Confining the equilibrium size of ¹A₁ in two electrons on charges 3/4, 1 and 3/4 (isosceles triangle with apex angle 90°)

Two electrons move in the continuum around fixed point charges: X(1) and X(3) are each a distance R from X(2), at an angle of 90°. In atomic units Ĥ = h₁ + h₂ + 1/r₁₂ + C/R, with h = −∇²/2 − (3/4)/r_X(1) − 1/r_X(2) − (3/4)/r_X(3). Here C/R is the centres' exact repulsion, so C is 2·(3/4)/1 + (9/16)/1.414 ≈ 1.898. The point group is C2v, with X(1) at (0, 0.71, −0.28)R, X(2) at (0, 0, 0.42)R and X(3) at (0, −0.71, −0.28)R. E(R) is the lowest level in ¹A₁ (totally symmetric). Where is its minimum, with the shape held fixed?

Bounds are rounded outwards (lower ones down, upper ones up), C is rounded down in the bound for small R, and each chord's constant term comes from its rounded slope. Gaps and percentages come from the printed numbers, and the gaps are rounded up.

At each size, h is replaced by certified lower bounds on its levels, and 1/r₁₂ by the smaller (Q r₁₂ Q)⁻¹ on a set Q of orbital pairs. That is Bazley's lower bound on E, and it also gives a ρ below the next level. A normalized ψ of K correlated Gaussians gives the upper bound λ, with residual r = (Ĥ − λ)ψ. For a shift c that makes Ĥ + c positive, (Ĥ − E)(Ĥ − ρ)/(Ĥ + c) ≥ 0. This weighted form of Temple's inequality puts E within the gap μ(ρ + c)/(ρ − λ) of λ, for a certified μ ≥ ⟨r|(Ĥ + c)⁻¹|r⟩, rounded up far enough to cover the rounding of λ. An uncertified scan with a small basis locates the well and guides the choice of sizes. At R = 1.55, where ρ = −0.545 and c = 3.476:

K | λ | weighted gap
8 | −1.0951 | 0.0110·2.931/0.5501 ≤ 0.0587
16 | −1.0992 | 0.00243·2.931/0.5542 ≤ 0.0129
32 | −1.10007 | 0.000413·2.931/0.55507 ≤ 0.00219
64 | −1.100229 | 4.08×10⁻⁵·2.931/0.555229 ≤ 0.000216
128 | −1.1002428 | 4.59×10⁻⁶·2.931/0.5552428 ≤ 0.0000243
256 | −1.10024432 | 5.41×10⁻⁷·2.931/0.55524432 ≤ 0.00000286

The well's lowest upper bound is U = −1.10024432, at R = 1.55. Other sizes, each with its own c, can do with fewer Gaussians where they lie well above that:

R | Bazley | ρ | K | λ | weighted gap | best lower bound L | seconds
0.8 | −0.8274 | 0.057 | 8 | −0.7916 | 0.0113·4.685/0.8486 ≤ 0.0624 | −0.8274 | 5.0
1.3 | −1.1115 | −0.451 | 32 | −1.08435 | 0.000366·3.19/0.63335 ≤ 0.00185 | −1.08620 | 5.1
1.48 | −1.1227 | −0.524 | 128 | −1.0992890 | 4.06×10⁻⁶·3.094/0.5752890 ≤ 0.0000219 | −1.0993109 | 14
1.53 | −1.1231 | −0.539 | 256 | −1.10018278 | 4.98×10⁻⁷·2.921/0.56118278 ≤ 0.00000260 | −1.10018538 | 53
1.542 | −1.1229 | −0.543 | 256 | −1.10023864 | 5.14×10⁻⁷·2.927/0.55723864 ≤ 0.00000270 | −1.10024134 | 57
1.55 | −1.1226 | −0.545 | 256 | −1.10024432 | 5.41×10⁻⁷·2.931/0.55524432 ≤ 0.00000286 | −1.10024718 | 63
1.5535 | −1.1227 | −0.546 | 256 | −1.10023908 | 5.03×10⁻⁷·2.933/0.55423908 ≤ 0.00000267 | −1.10024175 | 52
1.565 | −1.1224 | −0.550 | 256 | −1.10018946 | 5.28×10⁻⁷·2.938/0.55018946 ≤ 0.00000282 | −1.10019228 | 48
1.61 | −1.1211 | −0.562 | 128 | −1.0995463 | 4.30×10⁻⁶·2.96/0.5375463 ≤ 0.0000237 | −1.0995700 | 15
1.8 | −1.1093 | −0.601 | 64 | −1.090721 | 4.55×10⁻⁵·2.665/0.489721 ≤ 0.000248 | −1.090969 | 7.4
2.6 | −1.0258 | −0.676 | 32 | −1.01340 | 0.000462·2.415/0.33740 ≤ 0.00331 | −1.01671 | 5.1
5.5 | −0.8307 | −0.707 | 8 | −0.820 | 0.00945·2.428/0.113 ≤ 0.204 | −0.8307 | 4.2
12 | −0.7953 | −0.654 | 8 | −0.7898 | 0.00477·2.668/0.1358 ≤ 0.0938 | −0.7953 | 4.1
25 | −0.7869 | −0.654 | 8 | −0.7840 | 0.00475·2.751/0.1300 ≤ 0.1006 | −0.7869 | 9.4
55 | −0.7839 | −0.744 | 8 | −0.7811 | 0.00475·2.682/0.0371 ≤ 0.3434 | −0.7839 | 12

Scaling lengths by R turns R²Ĥ into a kinetic energy plus R times a fixed potential, so R²E is concave and lies above its chords. Between sizes a and b, R²(E − U) is therefore at least its own chord less |U|(R − a)(b − R). Give each size with L > U the reach w = R√((L − U)/|U|), rounded down. By Cauchy–Schwarz, E stays above U between two sizes whose reaches add up to more than the step between them:

R | L − U | w | w + next w, against the step
0.8 | 0.27284432 | 0.398 | 0.544 > 0.5
1.3 | 0.01404432 | 0.146 | 0.1891 > 0.18
1.48 | 0.00093342 | 0.0431 | 0.0542 > 0.05
1.53 | 0.00005894 | 0.0111 | 0.01363 > 0.012
1.542 | 0.00000298 | 0.00253 | —
1.55 | −0.00000286 | no reach | —
1.5535 | 0.00000257 | 0.00237 | 0.01307 > 0.0115
1.565 | 0.00005204 | 0.0107 | 0.0505 > 0.045
1.61 | 0.00067432 | 0.0398 | 0.2048 > 0.19
1.8 | 0.00927532 | 0.165 | 0.881 > 0.8
2.6 | 0.08353432 | 0.716 | 3.436 > 2.9
5.5 | 0.26954432 | 2.72 | 9.03 > 6.5
12 | 0.30494432 | 6.31 | 19.61 > 13
25 | 0.31334432 | 13.3 | 42.7 > 30
55 | 0.31634432 | 29.4 | —

For small R, uniting the centres and dropping the electrons' repulsion (1s², charge 5/2) gives E ≥ −6.25 + 1.8977/R, which is at least 0.07 up to R = 0.3. Its reach there is 0.309, and 0.707 > 0.5 joins it to R = 0.8. For large R, the lowest level of h is above −0.5274 at R = 55 and never falls on stretching (Lieb and Simon), so from there on E ≥ −1.0548 > U. Over all R, then, E is lowest between R = 1.542 and 1.5535 (±0.37%). The chords there, rounded down to R²E ≥ 2.63239122 − 3.40370005R and 2.64350925 − 3.41087297R, keep E above −1.1002520 and −1.1002472, so that minimum is in [−1.1002520, −1.10024432]. The minimum is between 0.31899432 and 0.3190020 below separated centres with one 1s electron on a charge 1 and one 1s electron on a charge 3/4 (−1/2 − 9/32 = −0.78125), a depth known to ±0.0012%. Other ways of breaking up, or of changing shape, may lie lower. Bazley's bounds alone first exceed U at R = 0.8 and 2.6, going outwards.